Magnetization steps of spins 1/2 on a gyroelongated hexagonal bipyramid

All 14 sites have spin s = 1/2. H = Σ J Sᵢ·Sⱼ over 36 bonds:
J = 2 on the path 1–2–…–6, the path 7–8–…–12, 1–6, 1–13, 2–13, 3–13, 4–13, 5–13, 6–13, 7–12, 7–14, 8–14, 9–14, 10–14, 11–14, 12–14
J = 1 on 1–7, 1–8, 2–8, 2–9, 3–9, 3–10, 4–10, 4–11, 5–11, 5–12, 6–7, 6–12
Bound the lowest energy E(S) of each total spin. With M the total Sᶻ, which M are provably the ground state's in H − hM?

Bounds on E(S) are rounded outwards (lower ones down, upper ones up), and the largest ε is rounded up. Gaps, steps and percentages come from the printed numbers.

The polarized state has E(7) = 24×0.5 + 12×0.25 = 15. A magnon Σ uᵢS⁻ᵢ lowers this by ε if εuᵢ = Σⱼ J sⱼ(uᵢ − uⱼ). Here Σⱼ J sⱼ is 4 on {1…12} and 6 on {13,14}, which leads to ε(ε − 9/2)²(ε − 11/2)²(ε − 6)²(ε − 7)(ε² − 6ε + 33/4)²(ε² − 9ε + 12) = 0. The largest ε is the top root of ε² − 9ε + 12, just under 7.3723. Magnons are bosons whose hard cores and SᶻSᶻ repulsion (J > 0) only raise the energy, so E(7 − k) ≥ 15 − 7.3723k, and ε is the saturation field.

For S = 5, split H − 8.25M into solvable pieces and their symmetry images, whose minima add up to a lower bound. S(A) sums the spins on the sites A, and a ⊗ b → c gives the sizes of two spins and of their sum. M′ is a piece's own M:
  S₁·S₂ − M′ is least at 1/2 ⊗ 1/2 → 0: −0.75 − 1×0 = −0.75 [12 images]
  0.5 S₁₃·S(1,2,4,5) − 1.25M′ is least at 1/2 ⊗ 2 → 3/2: 0.5×(−1.5) − 1.25×(3/2) = −2.625 [6 images]
  0.25 S(1,2,8)² − 0.75M′ is least at spin 1/2: 0.25×0.75 − 0.75×(1/2) = −0.1875 [12 images]
  0.25 S(1,2,13)² − 0.75M′ is least at spin 1/2: 0.25×0.75 − 0.75×(1/2) = −0.1875 [12 images]
Bonds in several pieces get their full J: 1 + 2×0.5 = 2 on 1–2; 2×0.5 = 1 on 1–7; 4×0.5 = 2 on 1–13 (and bonds equivalent by symmetry). The pieces' fields total 2×1.25 + 2×1 + 5×0.75 = 8.25 on 1…12; 3×1.25 + 6×0.75 = 8.25 on 13, 14. Subtract the squares' s(s+1) terms, 13.5. The sum is −12×0.75 − 6×2.625 − 12×0.1875 − 12×0.1875 − 13.5 = −42.75, so at M = S, E(S) ≥ −42.75 + 8.25S.

A moment bound minimizes ⟨H⟩ requiring only ⟨O†O⟩ ≥ 0 for spin polynomials O of a given degree (at degree 3, scalars and vectors on connected sites), and that S² acts as S(S+1) in the moments used. From degree 2 it also uses two facts about a sector's lowest state: ⟨[H, Sᵢ·Sⱼ×Sₖ]⟩ = 0, and ⟨[O, [H, O]]⟩ ≥ 0 for O = Σ c Sᵢ·Sⱼ. At S = 5 the sizes are 9 (<0.1 s), 168 (0.3 s) and 1414 (4 s) moments. Certified bounds on E(S), with the pieces retuned for each S:
S | multiplets | magnons ≥ | pieces ≥ | degree 1 ≥ | degree 2 ≥ | degree 3 ≥ | trial ≤
6 | 13 | 7.627 | 6.750 | −4.201 | 7.581 | 7.627 | 7.628
5 | 77 | 0.255 | −1.500 | −9.001 | 0.604 | 0.615 | 0.616
4 | 273 | −7.117 | −7.532 | −13.001 | −3.946 | −3.597 | −3.423
3 | 637 | −14.490 | −12.750 | −16.201 | −7.735 | −7.360 | −7.098
2 | 1001 | −21.862 | −16.500 | −18.601 | −10.729 | −10.367 | −10.009
1 | 1001 | −29.234 | −16.500 | −20.201 | −12.741 | −12.550 | −12.474
0 | 429 | −36.607 | −16.500 | −21.001 | −13.420 | −13.148 | −13.103

Relative to the spectrum's width, about 15 + 13.103 = 28.103, the worst gaps to the trial energies are 84% for magnons (at S = 0), 23% for pieces (at S = 2), 42% for degree 1 (at S = 6), 2.6% for degree 2 (at S = 2) and 1.3% for degree 3 (at S = 2).

M = S is lowest wherever its trial energy − hS is below the lower bound − hS′ of every other spin S′. That proves these steps below saturation:
  M = 0 between h = 0 and −12.55 + 13.103 = 0.553
  M = 1 between h = −12.474 + 13.148 = 0.674 and −10.367 + 12.474 = 2.107
  M = 2 between h = −10.009 + 12.55 = 2.541 and −7.36 + 10.009 = 2.649
  M = 3 between h = −7.098 + 10.367 = 3.269 and −3.597 + 7.098 = 3.501
  M = 4 between h = −3.423 + 7.36 = 3.937 and 0.615 + 3.423 = 4.038
  M = 5 between h = 0.616 + 3.597 = 4.213 and 7.627 − 0.616 = 7.011
  M = 6 between h = 7.628 − 0.615 = 7.013 and 15 − 7.628 = 7.372
The widest of these, at 5/7 of the full M, spans 38% of the saturation field.